Lowest level of a quantum-well structure with 200 meV barriers

In this cross-section the outer rectangles reach to infinity. The inner columns are 5 and 6 nm wide, and the inner rows, from the top, 8 and 8 nm high.

  1    2    3    4
  5   [6]   7    8
  9  [10] [11]  12
 13   14  [15]  16

Brackets mark the well material, with V = 0 and effective mass m = 0.2. Elsewhere V = 200 meV and m = 0.22. Bound the lowest level E of −∇·c∇ + V in the plane, where c = (38.1/m) meV·nm², and its binding energy below the continuum of the quantum wells. Where is the coarse lower bound's slack?

Bounds, including those on the binding energy, are rounded outwards (lower ones down, upper ones up). Gaps and binding energies come from the printed bounds.

In meV and nm, c = 190.5 in the well and 173.2 outside. Motion along any one column or row costs at least that line's one-dimensional lowest level ε.

line | well widths | ε ≥
column 1, 5, 9, 13 | no well | 200
column 2, 6, 10, 14 | 16 nm | 5.7
column 3, 7, 11, 15 | unbounded | 0
column 4, 8, 12, 16 | no well | 200
row 1, 2, 3, 4 | no well | 200
row 5, 6, 7, 8 | 5 nm | 37.2
row 9, 10, 11, 12 | 11 nm | 11
row 13, 14, 15, 16 | 6 nm | 28.7

The outermost lines put the continuum's edge between 28.731 and 28.732. With ε as the potential along the other axis, and the smaller c throughout, the adiabatic bound is E ≥ 12.5 by columns and 19.5 by rows. Hard walls around an 11×8 nm rectangle give E ≤ 190.5×185π²/7744 ≤ 45.0, too high to show binding.

Hersch's method gives each shared border its own number p, and adds p∫ψ² over that border to the energy on one side and −p∫ψ² on the other, which changes nothing in total. Each rectangle then separates into intervals with these Robin coefficients at their ends (c∂ψ/∂n + pψ = 0), and E is at least the lowest rectangle's level. The table gives each interval's two coefficients and its ground state, with rounded constants and coordinates measured within the rectangle, and adds up the exact levels, each rounded down.

rectangle | x ends: ground state | y ends: ground state | level ≥
1 | (open, −100): exp(0.577x) | (−144, open): exp(−0.831y) | 200 − 57.8 − 119.8 = 22.4
2 | (100, 174): sin(0.422(5−x) + 0.40) | (−190, open): exp(−1.10y) | 200 + 30.9 − 208.5 = 22.4
3 | (−174, 146): cosh(1.00(6−x) + 1.2) | (−6, open): exp(−0.0346y) | 200 − 174.9 − 0.3 = 24.8
4 | (−146, open): exp(−0.843x) | (−96, open): exp(−0.554y) | 200 − 123.1 − 53.3 = 23.6
5 | (open, −174): exp(1.00x) | (−24, 144): sinh(0.102(8−y) + 0.12) | 200 − 174.9 − 1.8 = 23.3
6 | (174, 104): sin(0.414x + 0.43) | (−46, 190): sinh(0.235(8−y) + 0.24) | 32.5 − 10.5 = 22.0
7 | (−104, 42): cosh(0.601(6−x) + 0.43) | (−140, 6): cosh(0.808(8−y) + 0.043) | 200 − 62.6 − 113.2 = 24.2
8 | (−42, open): exp(−0.243x) | (−170, 96): cosh(0.982(8−y) + 0.64) | 200 − 10.2 − 166.9 = 22.9
9 | (open, −180): exp(1.04x) | (168, 24): sin(0.234y + 0.24) | 200 − 187.1 + 9.4 = 22.3
10 | (180, −8): sin(0.230x + 0.24) | (116, 46): sin(0.246y + 0.38) | 10.1 + 11.4 = 21.5
11 | (8, 178): sin(0.247(6−x) + 0.26) | (30, 140): sin(0.232(8−y) + 0.31) | 11.6 + 10.2 = 21.8
12 | (−178, open): exp(−1.03x) | (16, 170): sin(0.219(8−y) + 0.22) | 200 − 183.0 + 8.2 = 25.2
13 | (open, −48): exp(0.277x) | (open, −168): exp(0.970y) | 200 − 13.4 − 163.0 = 23.6
14 | (48, −132): cosh(0.763x + 0.38) | (open, −116): exp(0.670y) | 200 − 100.8 − 77.7 = 21.5
15 | (132, 174): sin(0.376(6−x) + 0.39) | (open, −30): exp(0.157y) | 26.8 − 4.8 = 22.0
16 | (−174, open): exp(−1.00x) | (open, −16): exp(0.0924y) | 200 − 174.9 − 1.5 = 23.6

Hence E ≥ 21.5, set by rectangles 10 and 14. Subdividing tightens this. Each row below uses the optimal p on its grid for the lower bound, and Rayleigh–Ritz with piecewise biquadratic functions for the upper one. Those end in exponential tails.

parts per inner side | per open side | numbers p | lower | upper | gap/binding | time
1 | 1 | 24 | 21.89 | 24.56 | 48% | 9 ms
2 | 2 | 112 | 22.63 | 23.33 | 12% | 30 ms
4 | 4 | 480 | 22.96 | 23.16 | 3.6% | 80 ms
8 | 8 | 1984 | 23.082 | 23.130 | 0.86% | 0.4 s
16 | 17 | 8580 | 23.116 | 23.128 | 0.21% | 3.6 s

It binds by 5.603 to 5.616 meV (the table divides by the first), where the adiabatic bound allows 9.3 and the certificate 7.3.

With undivided rectangles, the best p makes all 16 levels equal, and their Lagrange multipliers act as probabilities. On the best trial state the 16 inequalities have a total slack of 23.128 − 21.89 ≈ 1.2. The shares, uncertified, are:

rectangle | multiplier | trial probability | slack
11 | 44.8% | 47.9% | 29.7%
10 | 31.4% | 31.5% | 25.2%
15 | 16.4% | 14.4% | 10.3%
6 | 5.2% | 3.7% | 5.0%
14 | 0.6% | 0.8% | 18.0%
7 | 0.5% | 0.6% | 11.0%
the other ten together | 1.1% | 1.1% | 0.8%